Conserved strings in the cluster model in a field on a star with three arms

Each site has a spin ½ with Pauli matrices X, Y, Z, and a string is a product of these. Find the lowest eigenvalue E₀, and the next, of
  (a) H = −3X₁Z₂Z₃Z₄ − 4Z₁X₂ − 4Z₁X₃ − 4Z₁X₄ − X₁ − 2X₂ − 2X₃ − 2X₄
  (b) H = −3X₁Z₂Z₃Z₄ − 3Z₁X₂ − 3Z₁X₃ − 3Z₁X₄ − 2X₁ − 3X₂ − 3X₃ − 3X₄
  (c) H = −X₁Z₂Z₃Z₄ − 3Z₁X₂ − 3Z₁X₃ − 3Z₁X₄ − 3X₁ − X₂ − X₃ − X₄

Lower bounds are rounded down. Percentages come from the rounded numbers as printed.

(a) A sum Σ aP of mutually anticommuting strings squares to Σ a², so it is at least −√(Σ a²). Splitting the terms into such groups,
  −X₁ − 4Z₁X₂ ≥ −√(1 + 16) = −√17
  −2X₄ − 3X₁Z₂Z₃Z₄ ≥ −√(4 + 9) = −√13
  −2X₂ − 2X₃ − 4Z₁X₃ − 4Z₁X₄ ≥ −12 (term by term)
and E₀ ≥ −12 − √13 − √17 ≥ −19.7287.

The independent strings q₁ = X₂X₃ and q₂ = X₂X₄ commute with each other and with every term, so each can be set to ±1. Since Z₁X₃ = q₁·Z₁X₂, Z₁X₄ = q₂·Z₁X₂, X₃ = q₁·X₂, X₄ = q₂·X₂,
  H = −3X₁Z₂Z₃Z₄ + (−2 − 2q₁ − 2q₂)X₂ + (−4 − 4q₁ − 4q₂)Z₁X₂ − X₁.
Here X₁Z₂Z₃Z₄ and X₂ anticommute, and Z₁X₂ and X₁ anticommute, while the two groups commute. In a sector both groups and their product are traceless, so each gives a square root with either sign.

Each row is a sector. Its lowest level is the constant, if any, minus the length of each vector of coefficients.
q₁ q₂ | coefficients of X₁Z₂Z₃Z₄, X₂ | coefficients of Z₁X₂, X₁ | lowest level
+ + | (−3, −6) | (−12, −1) | −3√5 − √145 ≈ −18.750
+ − | (−3, −2) | (−4, −1) | −√13 − √17 ≈ −7.729
− + | (−3, −2) | (−4, −1) | −√13 − √17 ≈ −7.729
− − | (−3, 2) | (4, −1) | −√13 − √17 ≈ −7.729

Each choice of the q's and of the roots' signs holds one state. So E₀ = −3√5 − √145 ≈ −18.7498, with one state. The next level is −√13 − √17, and the gap is 3√5 − √13 − √17 + √145 ≈ 11.0211. The first bound was 5.2% too low.

(b) Grouping the terms,
  −2X₁ − 3Z₁X₂ ≥ −√(4 + 9) = −√13
  −3X₄ − 3X₁Z₂Z₃Z₄ ≥ −√(9 + 9) = −3√2
  −3X₂ − 3X₃ − 3Z₁X₃ − 3Z₁X₄ ≥ −12 (term by term)
and E₀ ≥ −12 − 3√2 − √13 ≥ −19.8482.

As before,
  H = −3X₁Z₂Z₃Z₄ + (−3 − 3q₁ − 3q₂)X₂ + (−3 − 3q₁ − 3q₂)Z₁X₂ − 2X₁.

q₁ q₂ | coefficients of X₁Z₂Z₃Z₄, X₂ | coefficients of Z₁X₂, X₁ | lowest level
+ + | (−3, −9) | (−9, −2) | −3√10 − √85 ≈ −18.706
+ − | (−3, −3) | (−3, −2) | −3√2 − √13 ≈ −7.848
− + | (−3, −3) | (−3, −2) | −3√2 − √13 ≈ −7.848
− − | (−3, 3) | (3, −2) | −3√2 − √13 ≈ −7.848

Each choice of the q's and of the roots' signs holds one state. So E₀ = −3√10 − √85 ≈ −18.7064, with one state. The next level is −3√2 − √13, and the gap is −3√2 + 3√10 − √13 + √85 ≈ 10.8582. The first bound was 6.1% too low.

(c) Grouping the terms,
  −3X₁ − 3Z₁X₂ ≥ −√(9 + 9) = −3√2
  −X₄ − X₁Z₂Z₃Z₄ ≥ −√(1 + 1) = −√2
  −X₂ − X₃ − 3Z₁X₃ − 3Z₁X₄ ≥ −8 (term by term)
and E₀ ≥ −8 − 4√2 ≥ −13.6569.

As before,
  H = −X₁Z₂Z₃Z₄ + (−1 − q₁ − q₂)X₂ + (−3 − 3q₁ − 3q₂)Z₁X₂ − 3X₁.

q₁ q₂ | coefficients of X₁Z₂Z₃Z₄, X₂ | coefficients of Z₁X₂, X₁ | lowest level
+ + | (−1, −3) | (−9, −3) | −4√10 ≈ −12.649
+ − | (−1, −1) | (−3, −3) | −4√2 ≈ −5.657
− + | (−1, −1) | (−3, −3) | −4√2 ≈ −5.657
− − | (−1, 1) | (3, −3) | −4√2 ≈ −5.657

Each choice of the q's and of the roots' signs holds one state. So E₀ = −4√10 ≈ −12.6491, with one state. The next level is −2√10, from a positive root in the row (+ +), and the gap is 2√10 ≈ 6.3246. The first bound was 8.0% too low.